Testing nine moments of four fermion modes

The c are fermion operators, and n = c†c. Does any state have these means?
  (a) ⟨n₁⟩ = 0.44, ⟨n₂⟩ = 0.24, ⟨n₄⟩ = 0.56, ⟨n₁n₃⟩ = 0.04, ⟨n₁n₄⟩ = 0.36, ⟨n₂n₃⟩ = 0.16, ⟨c†₁c₂⟩ = −0.04, ⟨n₃c†₁c₂⟩ = 0.08, ⟨c†₁c†₂c₄c₃⟩ = 0.12
  (b) ⟨n₁⟩ = 0.5, ⟨n₂⟩ = 0.6, ⟨n₄⟩ = 0.2, ⟨n₁n₃⟩ = 0.3, ⟨n₁n₄⟩ = 0.1, ⟨n₂n₃⟩ = 0.5, ⟨c†₁c₂⟩ = −0.5, ⟨n₃c†₁c₂⟩ = −0.4, ⟨c†₁c†₂c₄c₃⟩ = 0.1
  (c) ⟨n₁⟩ = 0.95, ⟨n₂⟩ = 0.4, ⟨n₄⟩ = 0.4, ⟨n₁n₃⟩ = 0.05, ⟨n₁n₄⟩ = 0.35, ⟨n₂n₃⟩ = 0.1, ⟨c†₁c₂⟩ = 0.05, ⟨n₃c†₁c₂⟩ = −0.4, ⟨c†₁c†₂c₄c₃⟩ = −0.1
  (d) ⟨n₁⟩ = 0.7, ⟨n₂⟩ = 0.2, ⟨n₄⟩ = 0.4, ⟨n₁n₃⟩ = 0.4, ⟨n₁n₄⟩ = 0, ⟨n₂n₃⟩ = 0.1, ⟨c†₁c₂⟩ = −0.3, ⟨n₃c†₁c₂⟩ = −0.2, ⟨c†₁c†₂c₄c₃⟩ = −0.2

(a) For A = x₁·c†₁c₄ + x₂·c†₃c₁ + x₃·c†₃c₂ with real x, every state has ⟨A†A⟩ = xᵀMx ≥ 0 (the G condition). Here Mᵢⱼ is the real part of ⟨Oᵢ†Oⱼ⟩, for the operators O in A. The given means are real, so the adjoint of each operator has the same mean:
  M₁₁ = ⟨n₄⟩ − ⟨n₁n₄⟩; M₁₂ = 0; M₁₃ = −⟨c†₁c†₂c₄c₃⟩
  M₂₂ = ⟨n₁⟩ − ⟨n₁n₃⟩; M₂₃ = ⟨c†₁c₂⟩ − ⟨n₃c†₁c₂⟩
  M₃₃ = ⟨n₂⟩ − ⟨n₂n₃⟩
With the given numbers, M = [[0.2, 0, −0.12], [0, 0.4, −0.12], [−0.12, −0.12, 0.08]]. No principal 2 × 2 minor is negative. Completing squares,
  25xᵀMx = (1/5)(5x₁ − 3x₃)² + (1/5)(−15x₂ + x₃)² − 35x₂².

The squared forms are independent, so a negative coefficient makes xᵀMx negative for some x, and no state has these means. For example, A = c†₁c₄ + c†₃c₁ + 2c†₃c₂ demands ⟨n₁⟩ + 4⟨n₂⟩ + ⟨n₄⟩ + 4⟨c†₁c₂⟩ − ⟨n₁n₃⟩ − ⟨n₁n₄⟩ − 4⟨n₂n₃⟩ − 4⟨n₃c†₁c₂⟩ − 4⟨c†₁c†₂c₄c₃⟩ ≥ 0, but 0.44 + 4·0.24 + 0.56 + 4·(−0.04) − 0.04 − 0.36 − 4·0.16 − 4·0.08 − 4·0.12 = −0.04.

(b) With the given numbers, M = [[0.1, 0, −0.1], [0, 0.2, −0.1], [−0.1, −0.1, 0.1]]. Completing squares,
  10xᵀMx = (x₁ − x₃)² + (1/2)(2x₂ − x₃)² − (1/2)x₃².

No state has these means: A = c†₁c₄ + c†₃c₁ + 2c†₃c₂ demands ⟨n₁⟩ + 4⟨n₂⟩ + ⟨n₄⟩ + 4⟨c†₁c₂⟩ − ⟨n₁n₃⟩ − ⟨n₁n₄⟩ − 4⟨n₂n₃⟩ − 4⟨n₃c†₁c₂⟩ − 4⟨c†₁c†₂c₄c₃⟩ ≥ 0, but 0.5 + 4·0.6 + 0.2 + 4·(−0.5) − 0.3 − 0.1 − 4·0.5 − 4·(−0.4) − 4·0.1 = −0.1.

(c) With the given numbers, M = [[0.05, 0, 0.1], [0, 0.9, 0.45], [0.1, 0.45, 0.3]]. Completing squares,
  20xᵀMx = (x₁ + 2x₃)² + (9/2)(2x₂ + x₃)² − (5/2)x₃².

No state has these means: A = 2c†₁c₄ + c†₃c₁ − 2c†₃c₂ demands ⟨n₁⟩ + 4⟨n₂⟩ + 4⟨n₄⟩ − 4⟨c†₁c₂⟩ − ⟨n₁n₃⟩ − 4⟨n₁n₄⟩ − 4⟨n₂n₃⟩ + 4⟨n₃c†₁c₂⟩ + 8⟨c†₁c†₂c₄c₃⟩ ≥ 0, but 0.95 + 4·0.4 + 4·0.4 − 4·0.05 − 0.05 − 4·0.35 − 4·0.1 + 4·(−0.4) + 8·(−0.1) = −0.3.

(d) With the given numbers, M = [[0.4, 0, 0.2], [0, 0.3, −0.1], [0.2, −0.1, 0.1]]. Completing squares,
  10xᵀMx = (2x₁ + x₃)² + (1/3)(3x₂ − x₃)² − (1/3)x₃².

No state has these means: A = c†₁c₄ − c†₃c₁ − 2c†₃c₂ demands ⟨n₁⟩ + 4⟨n₂⟩ + ⟨n₄⟩ + 4⟨c†₁c₂⟩ − ⟨n₁n₃⟩ − ⟨n₁n₄⟩ − 4⟨n₂n₃⟩ − 4⟨n₃c†₁c₂⟩ + 4⟨c†₁c†₂c₄c₃⟩ ≥ 0, but 0.7 + 4·0.2 + 0.4 + 4·(−0.3) − 0.4 − 4·0.1 − 4·(−0.2) + 4·(−0.2) = −0.1.